Contact forces on a line: energy bounds for AAAABB with masses 6 : 1

Particles on a continuous line, at zero total momentum, have H = Σpᵢ²/2mᵢ − Σgᵢⱼ δ(xᵢ − xⱼ), with ħ = 1, masses m_A = 6 and m_B = 1, and couplings g_AA = 2, g_AB = 3 and g_BB = 2. Like particles are bosons. Bound the bottom E of the spectrum of AAAABB, and test its stability.

Bounds given as decimals are rounded outwards (lower ones down, upper ones up), and decimal values of ε down. Percentages come from the printed numbers.

Pairs. If the kinetic energy is shared out as Σaᵢⱼpᵢⱼ², with pᵢⱼ conjugate to xᵢ − xⱼ, each attractive pair contributes at least −g²/4a. With μ the reduced mass, the naive a = 1/(10μ) drops the pairs' overall motion, and Hall and Post's a = (mᵢ + mⱼ)/(2μΣm) does not. Their optimized version also mixes spectators' momenta into each pᵢⱼ (particles are numbered alphabetically). Percentages are gaps to the best upper bound, relative to its size.
The attractive pairs AA, AB and BB get a = (1/30, 7/60, 1/5) and E ≥ 6 × (−30) + 8 × (−135/7) − 5 = −2375/7 (113%), or a = (1/13, 49/312, 1/13) and E ≥ 6 × (−13) + 8 × (−702/49) − 13 = −10075/49 (29%). With p₁₂ = (p₁ − p₂)/2, p₁₅ = (p₁ − p₅)/2 + (3/10)(p₂ + p₃ + p₄ + p₆) and p₅₆ = (p₅ − p₆)/2, the shares can be a = (0.069958, 0.16718, 0.14403), rounded down, and E ≥ −200.4 (26%).

Orderings. Cut space into the orderings of the particles, and split each contact's g into shares y and y′ for the two orderings that meet there. In one ordering, give the particles numbers u that step up by y from left to right. Completing the squares |∂ᵢΨ + 2mᵢuᵢΨ|², with Σmu shifted to 0, absorbs those shares and leaves the energy ε = −2[Σmu² − (Σmu)²/Σm], so E ≥ min ε. One choice is y = g/2. Another is Barta's, 2mᵢuᵢ = −∂ᵢ ln ψ for ψ = exp(−Σκᵢⱼ|xᵢ − xⱼ|) with κ = μg, and then ε is ψ's local energy. Mirror images are counted together.
Here κ = 6 (AA), 18/7 (AB) and 1 (BB).
ordering | ε for y = g/2 | 2mu from ψ | its ε
AAAABB | −1381/13 | −162/7, −78/7, 6/7, 90/7, 65/7, 79/7 | −8605/49
AAABAB | −2733/13 | −162/7, −78/7, 6/7, 29/7, 18, 79/7 | −7561/49
AAABBA | −3397/13 | −162/7, −78/7, 6/7, 29/7, 43/7, 162/7 | −6229/49
AABAAB | −3052/13 | −162/7, −78/7, −1, 6, 18, 79/7 | −7309/49
AABABA | −4845/13 | −162/7, −78/7, −1, 6, 43/7, 162/7 | −5977/49
AABBAA | −313 | −162/7, −78/7, −1, 1, 78/7, 162/7 | −5437/49
ABAAAB | −2557/13 | −162/7, −43/7, −6, 6, 18, 79/7 | −7849/49
ABAABA | −316 | −162/7, −43/7, −6, 6, 43/7, 162/7 | −133
BAAAAB | −96 | −79/7, −18, −6, 6, 18, 79/7 | −9181/49
Halving is limited by AABABA, where u = (0, 1, 5/2, 4, 11/2, 7) and E ≥ −2[865/2 − 80²/26] = −4845/13 (134%). Barta's choice is limited by BAAAAB, and gives E ≥ −9181/49 (18%).

Best shares. Maximizing min ε, with y + y′ ≥ g at each contact, is a convex problem, whose solution is rounded here. The last column compares its multipliers with the orderings' probabilities in the best one-term trial state, each rounded so that they add up to 1.
ordering | y | ε | probability
AAAABB | 1, 1, 1, 3.18, 1 | −160.1 | 0.231 / 0.222
AAABAB | 1, 1, 1.95, −0.18, 3.46 | −160.0 | 0.139 / 0.140
AAABBA | 1, 1, 1.96, 1, −0.46 | −160.0 | 0.050 / 0.056
AABAAB | 1, 0.72, 1.05, 1, 3.5 | −160.1 | 0.128 / 0.129
AABABA | 1, 0.73, 1.04, 2.25, −0.5 | −160.2 | 0.047 / 0.052
AABBAA | 1, 0.75, 1, 0.75, 1 | −160.0 | 0.019 / 0.021
ABAAAB | −0.5, 2.28, 1, 1, 3.5 | −160.4 | 0.155 / 0.155
ABAABA | −0.5, 2.27, 1, 2.27, −0.5 | −160.4 | 0.029 / 0.031
BAAAAB | 3.5, 1, 1, 1, 3.5 | −160.0 | 0.202 / 0.194
So E ≥ −160.4, and with six decimals in y, E ≥ −160.08 (0.46%, 0.1 s).

Upper bounds. The state exp(−Σ c × gap between neighbours) is continuous if each rate c depends only on the two groups that the gap separates, and an ordering then has weight Π1/c, as does its mirror image.
Barta's ψ has c = 162/7 (A|AAABB), 79/7 (B|AAAAB), 240/7 (AA|AABB), 205/7 (AB|AAAB), 144/7 (BB|AAAA), 234/7 (AAA|ABB) and 247/7 (AAB|AAB), and the weighted mean of its ε gives E ≤ −158.1. Rates (25, 10, 36, 30, 19, 34, 37) give −159.05, and a sum of six such terms gives −159.35 (5.2 s).

Result. The same method bounds the fragments, whose energies are the break-up thresholds. For the whole cluster, −160.08 ≤ E ≤ −159.35. The thresholds obey E(AAAAB) ≥ −104.78, E(AAABB) ≥ −84.74, E(AAAA) + E(BB) ≥ −61.00 and E(AAAB) + E(AB) ≥ −54.16, and the rest are no lower than the last, so AAAABB is stable by at least 54.